A particle in a convex quadrilateral

The vertices are A(0, 0), B(3, 0), C(4, 1) and D(1, 2). Bound the lowest eigenvalue λ of the continuum −∇² with hard walls.

Bounds are rounded outwards (lower ones down, upper ones up), and mean energies are rounded up. Gaps and errors come from the printed bounds.

Each side has a linear function d that vanishes on it, and a point's distance from it is d/|∇d|.

side | function | length | value at (3/2, 1) | length/distance
AB | d₁ = y | 3 | 1 | 3
BC | d₂ = y + 3 − x | √2 | 5/2 | 4/5
CD | d₃ = 7 − x − 3y | √10 | 5/2 | 4
DA | d₄ = 2x − y | √5 | 2 | 5/2

The area is S = 5, the perimeter P = 9.8126, and the last column adds up to Q = 10.300. As 7d₁ + 2d₃ + d₄ = 14, the inradius is R ≤ 14/(7 + 2√10 + √5) ≤ 0.8998. With j = 2.4048255… the first zero of J₀, the classical inequalities for convex regions give:

name | inequality | bound
Hersch | λ ≥ (π/2R)² | 3.047
Makai | λ ≥ (πP/4S)² | 2.375
Faber–Krahn | λ ≥ πj²/S | 3.633
Pólya–Szegő | λ ≤ j²Q/2S | 5.957
Pólya | λ ≤ (πP/2S)² | 9.504

Next, |∇ψ|² = (2/3)(∂yψ)² + (1/4)(∂xψ + ∂yψ)² + (1/12)(3∂xψ − ∂yψ)². The longest chords in these directions are 2×(0, 1) (between D and (1, 0)), (7/4)×(1, 1) (between A and (7/4, 7/4)) and 1×(3, −1) (between D and C). On a chord t×v, the squared derivative along v costs at least π²/t², so λ ≥ π²(1/6 + 4/49 + 1/12) ≥ 3.273.

Barta's bound is the infimum of −∇²φ/φ for a positive φ. With φ = d₁ d₃^0.9 d₄^0.7 that ratio is

0.9/d₃² + 1.05/d₄² + 5.4/(d₁d₃) + 1.4/(d₁d₄) − 1.26/(d₃d₄).

Exact Bernstein coefficients on 16 triangles show it to be at least 3. At (1.6, 0.9), where d = (0.9, 2.3, 2.7, 2.3), it is 3.018. This bound is below Faber–Krahn's.

Crouzeix–Raviart elements prove λ₂ ≥ 8.45, so Temple's bound is mean − variance/(8.45 − mean). The trial states are d₁d₂d₃d₄ times a polynomial. The mean energy and variance below belong to the polynomial that is best for Temple, and Rayleigh's upper bound has its own.

degree | terms | mean | variance | Temple | Rayleigh | gap/Rayleigh | time
0 | 1 | 5.050 | 8.286 | 2.612 | 5.050 | 48% | 6 ms
1 | 3 | 5.024 | 7.107 | 2.949 | 5.015 | 41% | 8 ms
2 | 6 | 4.814 | 0.940 | 4.555 | 4.802 | 5.1% | 10 ms
4 | 15 | 5.059 | 1.065 | 4.744 | 4.793 | 1.0% | 20 ms
6 | 28 | 5.204 | 1.388 | 4.776 | 4.791 | 0.31% | 30 ms
8 | 45 | 5.197 | 1.36 | 4.778 | 4.78999 | 0.25% | 40 ms

Lehmann–Goerisch with 451 quintic finite-element functions gives 4.789548 ≤ λ ≤ 4.789551. Measured from the latter, Temple's error at degree 8 is about 26 times Rayleigh's. At B, with 135.0°, ψ grows as r^1.33, but these polynomials as r².